Eleven strictly correlated electrons in a Gaussian dot

In the continuous plane, eleven electrons have a density ρ ∝ exp(−r²). Pairs at distance d repel with w = exp(−d/5)/d. V is the least mean repulsion of any plan, a joint distribution of the 11 positions with density ρ.

Bounds on V are rounded outwards (lower ones down, upper ones up), and percentages come from the printed numbers unless stated otherwise.

A first bound uses only ∫r²ρ = 11·1 = 11. As Σ_{i<j} d² = 11Σ|r_i|² − |Σr_i|², the mean d² of the 55 pairs is at most (1/5)·11 = 2.2, and since w is falling and convex in d², V is at least 55 times w at that d²: V ≥ 27.5.

Upper bounds. The mean number N(r) within r is 1, 2, … at r = 0.309, 0.448, 0.564, 0.672, 0.779, 0.888, 1.01, 1.14, 1.31, 1.55. Cut ρ into 2200 thin annuli of equal weight, deal them into 200 equally likely configurations, optimize each one's angles and rotate it at random. Placing electrons at N(r) = t, 1 + t, 2 + t, … for 0 < t < 1 gives V ≤ 39.897, the zigzag t, 2 − t, 2 + t, 4 − t, 4 + t, … gives 39.763, and annealing the deal gives 39.698 (21 s).

Lower bounds. Suppose w ≥ g = u(r) + u(r′) + Σ_{l≤L} K_l(r, r′) cos lθ at all radii and mutual angles θ, where each kernel K_l is positive semidefinite. Summed over all pairs and self-pairs, its term is a sum of squared multipole moments, which average at least those of ρ (zero for l > 0). So V ≥ 10∫ρu + ½∬ρρK₀ − ½Σ∫ρK_l(r, r). A semidefinite program finds g in 20 radial splines, and interval arithmetic checks it everywhere, lowering it slightly where needed. Gaps to the best plan are relative to its repulsion:
L | unknowns | V ≥ | gap | time | g at r = r′ = 0.83
0 | 210 | 26.478 | 33% | 6 s | 0.432
1 | 420 | 35.351 | 11% | 7 s | 0.668 + 0.333 cos θ
2 | 630 | 38.312 | 3.5% | 6 s | 0.807 + 0.534 cos θ + 0.159 cos 2θ
3 | 840 | 39.327 | 0.93% | 8 s | 0.893 + 0.661 cos θ + 0.251 cos 2θ + 0.078 cos 3θ
4 | 1050 | 39.613 | 0.21% | 9 s | 0.946 + 0.744 cos θ + 0.319 cos 2θ + 0.123 cos 3θ + 0.034 cos 4θ
6 | 1470 | 39.655 | 0.11% | 12 s | 0.970 + 0.782 cos θ + 0.350 cos 2θ + 0.147 cos 3θ + 0.051 cos 4θ + 0.011 cos 5θ
8 | 1890 | 39.656 | 0.11% | 23 s | 0.970 + 0.781 cos θ + 0.350 cos 2θ + 0.147 cos 3θ + 0.051 cos 4θ + 0.011 cos 5θ
Terms of g under 0.0005 in size are left out.

So 39.656 ≤ V ≤ 39.698. What follows is uncertified. In the best plan, multipole fluctuations account for 9% of the unrounded gap (l = 0), 17% (l = 1), 4% (l = 2), 2% (l = 3), 4% (l = 4) and 2% (l = 5). The rest is any other l, w − g on the plan's pairs, and discretization.

The bound's derivative approximates the Kantorovich potential v = δV/δρ; a trap −v would balance the repulsion. The last three columns are averages over the best plan, for an electron at r and for the count within r:
r | N(r) | ρ | v − v(2) | outward force | distance to nearest neighbour | count's variance
0.14 | 0.21 | 3.4 | 8.49 | 2.0 | 0.58 | 0.17
0.24 | 0.62 | 3.3 | 8.23 | 3.1 | 0.58 | 0.24
0.41 | 1.70 | 3.0 | 7.54 | 5.0 | 0.58 | 0.30
0.54 | 2.78 | 2.6 | 6.84 | 5.9 | 0.59 | 0.25
0.66 | 3.88 | 2.3 | 6.11 | 6.3 | 0.60 | 0.54
0.77 | 4.92 | 1.9 | 5.40 | 6.5 | 0.63 | 0.82
0.89 | 6.02 | 1.6 | 4.63 | 6.4 | 0.69 | 0.02
1 | 6.95 | 1.3 | 3.95 | 6.1 | 0.75 | 0.70
1.2 | 8.39 | 0.83 | 2.83 | 5.1 | 0.79 | 0.61
1.4 | 9.45 | 0.49 | 1.90 | 4.2 | 0.89 | 0.31
1.7 | 10.39 | 0.19 | 0.805 | 3.1 | 1.1 | 0.24
2 | 10.80 | 0.064 | 0 | 2.3 | 1.4 | 0.16

How closely the rounded series for g follow w at r = r′ = 0.83 (rounded and not yet lowered, they can slightly exceed it):
θ | w | L = 1 | L = 2 | L = 4 | L = 8
15° | 4.420 | 0.990 | 1.461 | 2.045 | 2.160
30° | 2.136 | 0.956 | 1.349 | 1.733 | 1.786
45° | 1.386 | 0.903 | 1.185 | 1.351 | 1.360
60° | 1.021 | 0.835 | 0.995 | 1.019 | 1.019
75° | 0.808 | 0.754 | 0.808 | 0.792 | 0.801
90° | 0.674 | 0.668 | 0.648 | 0.661 | 0.671
105° | 0.583 | 0.582 | 0.531 | 0.581 | 0.584
120° | 0.522 | 0.502 | 0.461 | 0.521 | 0.521
150° | 0.453 | 0.380 | 0.424 | 0.444 | 0.453
180° | 0.432 | 0.335 | 0.432 | 0.432 | 0.432

Each program's dual is a relaxed pair distribution. In any plan 11 + 2⟨Σ_{i<j} cos lθ⟩ is a mean square, but these distributions need to keep it nonnegative only for l ≤ L:
l | L = 1 | L = 2 | L = 4 | L = 8 | plan
1 | 0.3 | 0.1 | 0.3 | 0.3 | 0.4
2 | −92 | 1.8 | 0.4 | 0.5 | 0.4
3 | 39 | −82 | 3.0 | 1.5 | 1.4
4 | 102 | 48 | 7 | 9 | 8
5 | −31 | 16 | −27 | 1.5 | 2.4
6 | −61 | 77 | 61 | 14 | 11

Some of the plan's configurations, as radii and angles from the outermost, with their repulsion before rounding:
1.5 at 0°, 1.4 at 80°, 1.3 at 284°, 1.2 at 151°, 1.1 at 217°, 0.70 at 37°, 0.66 at 329°, 0.59 at 107°, 0.53 at 258°, 0.50 at 180°, 0.097 at 20°: repulsion 39.8
1.7 at 0°, 1.5 at 86°, 1.3 at 279°, 1.1 at 153°, 1.0 at 215°, 0.76 at 38°, 0.72 at 330°, 0.59 at 103°, 0.51 at 263°, 0.42 at 179°, 0.17 at 14°: repulsion 39.5
1.9 at 0°, 1.4 at 173°, 1.1 at 287°, 1.0 at 80°, 0.96 at 231°, 0.78 at 128°, 0.77 at 30°, 0.68 at 335°, 0.49 at 184°, 0.38 at 272°, 0.22 at 72°: repulsion 39.8
2.0 at 0°, 1.4 at 176°, 1.1 at 65°, 1.0 at 271°, 0.94 at 121°, 0.84 at 321°, 0.78 at 223°, 0.68 at 14°, 0.45 at 168°, 0.36 at 77°, 0.26 at 285°: repulsion 39.8
2.0 at 0°, 1.3 at 169°, 1.1 at 265°, 1.1 at 60°, 0.92 at 115°, 0.87 at 315°, 0.79 at 218°, 0.67 at 7°, 0.44 at 164°, 0.34 at 71°, 0.29 at 278°: repulsion 39.9